Handy–Bessis bounds for the well x⁴ + 6x² + 2x

A particle on the whole line has H = p² + V, with V = x⁴ + 6x² + 2x and ħ = 2m = 1. Bound the lowest level, E₀.

Bounds, including derived ones, are rounded outwards (lower ones down, upper ones up). Widths come from the printed numbers.

The lowest state has no node, so μₜ = ∫xᵗψ dx are the moments of a positive measure. For a test function h, (H − E)h = R with
  R = −h″ + (x⁴ + 6x² + 2x − E)h.
At E = E₀, ∫Rψ dx = 0. Taking h = xᵗ gives
  μₜ₊₄ + 6μₜ₊₂ + 2μₜ₊₁ − Eμₜ − t(t − 1)μₜ₋₂ = 0
With μ₀ = 1, in terms of E, μ₁, μ₂ and μ₃,
  μ₄ = E − 2μ₁ − 6μ₂
  μ₅ = Eμ₁ − 2μ₂ − 6μ₃
  μ₆ = 2 − 6E + 12μ₁ + 36μ₂ + Eμ₂ − 2μ₃
  μ₇ = −2E + 10μ₁ − 6Eμ₁ + 24μ₂ + 36μ₃ + Eμ₃

Their Hankel matrix must be positive. For instance,
  μ₂μ₄ − μ₃² = Eμ₂ − 2μ₁μ₂ − 6μ₂² − μ₃² ≥ 0
  μ₄μ₆ − μ₅² = 2E − 6E² − 4μ₁ + 24Eμ₁ − 12μ₂ + 72Eμ₂ + E²μ₂ − 2Eμ₃ − 24μ₁² − E²μ₁² − 144μ₁μ₂ + 2Eμ₁μ₂ + 4μ₁μ₃ + 12Eμ₁μ₃ − 220μ₂² − 6Eμ₂² − 12μ₂μ₃ − 36μ₃² ≥ 0
Where that fails, some h has R > 0, which the integral above forbids at E₀. At E = 1,
  h = x⁴ − 4x² + 6
  h″ = 12x² − 8
  R = x⁸ + 2x⁶ + 2x⁵ − 19x⁴ − 8x³ + 28x² + 12x + 2
R is positive, with minimum 0.75 at x ≈ −0.208. As h > 0 too, the local energy E + R/h exceeds E, and E₀ > 1 (Barta).
At E = 3.3,
  h = x⁶ + x⁵ − 5x⁴ − 3x³ + 11x² + 3x − 7.6
  h″ = 30x⁴ + 20x³ − 60x² − 18x + 22
  R = x¹⁰ + x⁹ + x⁸ + 5x⁷ − 20.3x⁶ − 28.3x⁵ + 38.9x⁴ + 29.9x³ − 15.9x² − 7.1x + 3.08
R is positive, with minimum 0.24 at x ≈ 0.403. Here h changes sign at x ≈ −1.21 and 0.944. Kept only where h < 0, so that hR < 0, the test function is a trial state of energy below E, so E₀ < 3.3.
The table has the best bounds found as more moments are used, each with an exactly checked h. Diagonalization guides the search for E. The interval's width is relative to the first excitation energy, E₁ − E₀ ≈ 5.36.

moments up to | matrix size | E₀ | width | seconds
x⁴ | 3 | ≥ −0.2 | — | 0.02
x⁶ | 4 | ≥ −0.2 | — | 0.02
x⁸ | 5 | ≥ 1.5 | — | 0.02
x¹⁰ | 6 | [1.5, 3.1] | 0.30 | 0.02
x¹² | 7 | [2.27, 3.0] | 0.14 | 0.02
x¹⁴ | 8 | [2.28, 2.471] | 0.036 | 0.03
x¹⁶ | 9 | [2.408, 2.464] | 0.010 | 0.03
x²⁰ | 11 | [2.4206, 2.4238] | 6.0×10⁻⁴ | 0.05
x²⁴ | 13 | [2.42172, 2.42194] | 4.1×10⁻⁵ | 0.08
x²⁸ | 15 | [2.421859, 2.4218806] | 4.0×10⁻⁶ | 0.1
x³² | 17 | [2.4218747, 2.4218763] | 3.0×10⁻⁷ | 0.1

Any positive factor may multiply both the measure and the test function, which changes the recursion. With moments up to x¹⁴, and factors scaled to the diagonalized state's size:

factor | E₀ | width
exp(−0.5x²) | [2.4205, 2.4264] | 0.0011
exp(−x²) | [2.4213, 2.42199] | 1.3×10⁻⁴
exp(−3x²) | [−70.9, 2.459] | 14

With the factor exp(−x²),
  R = −h″ + 4xh′ + (x⁴ + 2x² + 2x + 2 − E)h
  μₜ₊₄ + 2μₜ₊₂ + 2μₜ₊₁ + [2(2t + 1) − E]μₜ − t(t − 1)μₜ₋₂ = 0
At E = 2.27,
  h = x⁴ + 3x³ − 7x² − 16x + 40
  h′ = 4x³ + 9x² − 14x − 16
  h″ = 12x² + 18x − 14
  R = x⁸ + 3x⁷ − 5x⁶ − 8x⁵ + 47.73x⁴ − 10.81x³ − 18.11x² + 2.32x + 3.2
R is positive, with minimum 1.1 at x ≈ 0.552. Also h > 0, so E₀ > 2.27.
At E = 2.45,
  h = x⁴ − 5x³ + 10x² + 16.8x − 44.7
  h′ = 4x³ − 15x² + 20x + 16.8
  h″ = 12x² − 30x + 20
  R = x⁸ − 5x⁷ + 12x⁶ + 8.8x⁵ − 19.15x⁴ − 4.15x³ + 7.7x² + 0.24x + 0.115
R is positive, with minimum 0.11 at x ≈ −0.0154. Here h changes sign at x ≈ ±1.83, so E₀ < 2.45.

moments up to | E₀ with this factor | width | seconds
x⁴ | ≥ 1.5 | — | 0.01
x⁶ | [1.8, 2.87] | 0.20 | 0.02
x⁸ | [2.31, 2.445] | 0.025 | 0.02
x¹⁰ | [2.416, 2.445] | 0.0054 | 0.02
x¹² | [2.4193, 2.4239] | 8.6×10⁻⁴ | 0.03
x¹⁴ | [2.4213, 2.42199] | 1.3×10⁻⁴ | 0.04
x¹⁶ | [2.421850, 2.42198] | 2.4×10⁻⁵ | 0.04
x²⁰ | [2.4218726, 2.4218763] | 6.9×10⁻⁷ | 0.06
x²⁴ | [2.42187555, 2.42187569] | 2.6×10⁻⁸ | 0.09

Perturbation theory about the oscillator 4x², whose lowest state is exp(−x²), multiplies that state by 1 + h₁ + h₂ + …, with
  h₁ = (−16x − 11x² − 2x⁴)/32
  h₂ = (1248x + 1374x² + 1184x³ + 525x⁴ + 192x⁵ + 148x⁶ + 12x⁸)/6144
Its partial sums, of the terms as rounded, compare with the best bounds on E₀ as follows.

order | energy term | sum | (sum − nearer bound)/(E₁ − E₀)
0 and 1 | 43/16 ≈ 2.688 | 2.688 | 0.050
2 | −229/512 ≈ −0.447 | 2.241 | −0.034
3 | 5781/16384 ≈ 0.353 | 2.594 | 0.032
4 | ≈ −0.369 | 2.225 | −0.037
5 | ≈ 0.462 | 2.687 | 0.049
6 | ≈ −0.663 | 2.024 | −0.074

Let E* be the lowest level for V = x⁴ + 6x² + x. With test functions exp(−x²) h,
  R = −h″ + 4xh′ + (x⁴ + 2x² + x + 2 − E)h
  μₜ₊₄ + 2μₜ₊₂ + μₜ₊₁ + [2(2t + 1) − E]μₜ − t(t − 1)μₜ₋₂ = 0
  μ₄ = −2 + E − μ₁ − 2μ₂
  μ₅ = −6μ₁ + Eμ₁ − μ₂ − 2μ₃
  μ₆ = 6 − 2E + 2μ₁ − 6μ₂ + Eμ₂ − μ₃
At E = 2.43,
  h = x⁴ + 2x³ − 10x² − 8x + 42
  h′ = 4x³ + 6x² − 20x − 8
  h″ = 12x² + 12x − 20
  R = x⁸ + 2x⁷ − 8x⁶ − 3x⁵ + 39.57x⁴ − 2.86x³ − 11.7x² + 1.44x + 1.94
R is positive, with minimum 0.68 at x ≈ −0.390. Also h > 0, so E* > 2.43.
At E = 2.8,
  h = x² + 0.6x − 2.7
  h′ = 2x + 0.6
  h″ = 2
  R = x⁶ + 0.6x⁵ − 0.7x⁴ + 2.2x³ + 2.4x² − 0.78x + 0.16
R is positive, with minimum 0.10 at x ≈ 0.138. Here h changes sign at x ≈ −1.97 and 1.37, so E* < 2.8.
Moments up to x²⁴ put E* in [2.52731755, 2.52731764], and E* − E₀ in [0.10544186, 0.10544209].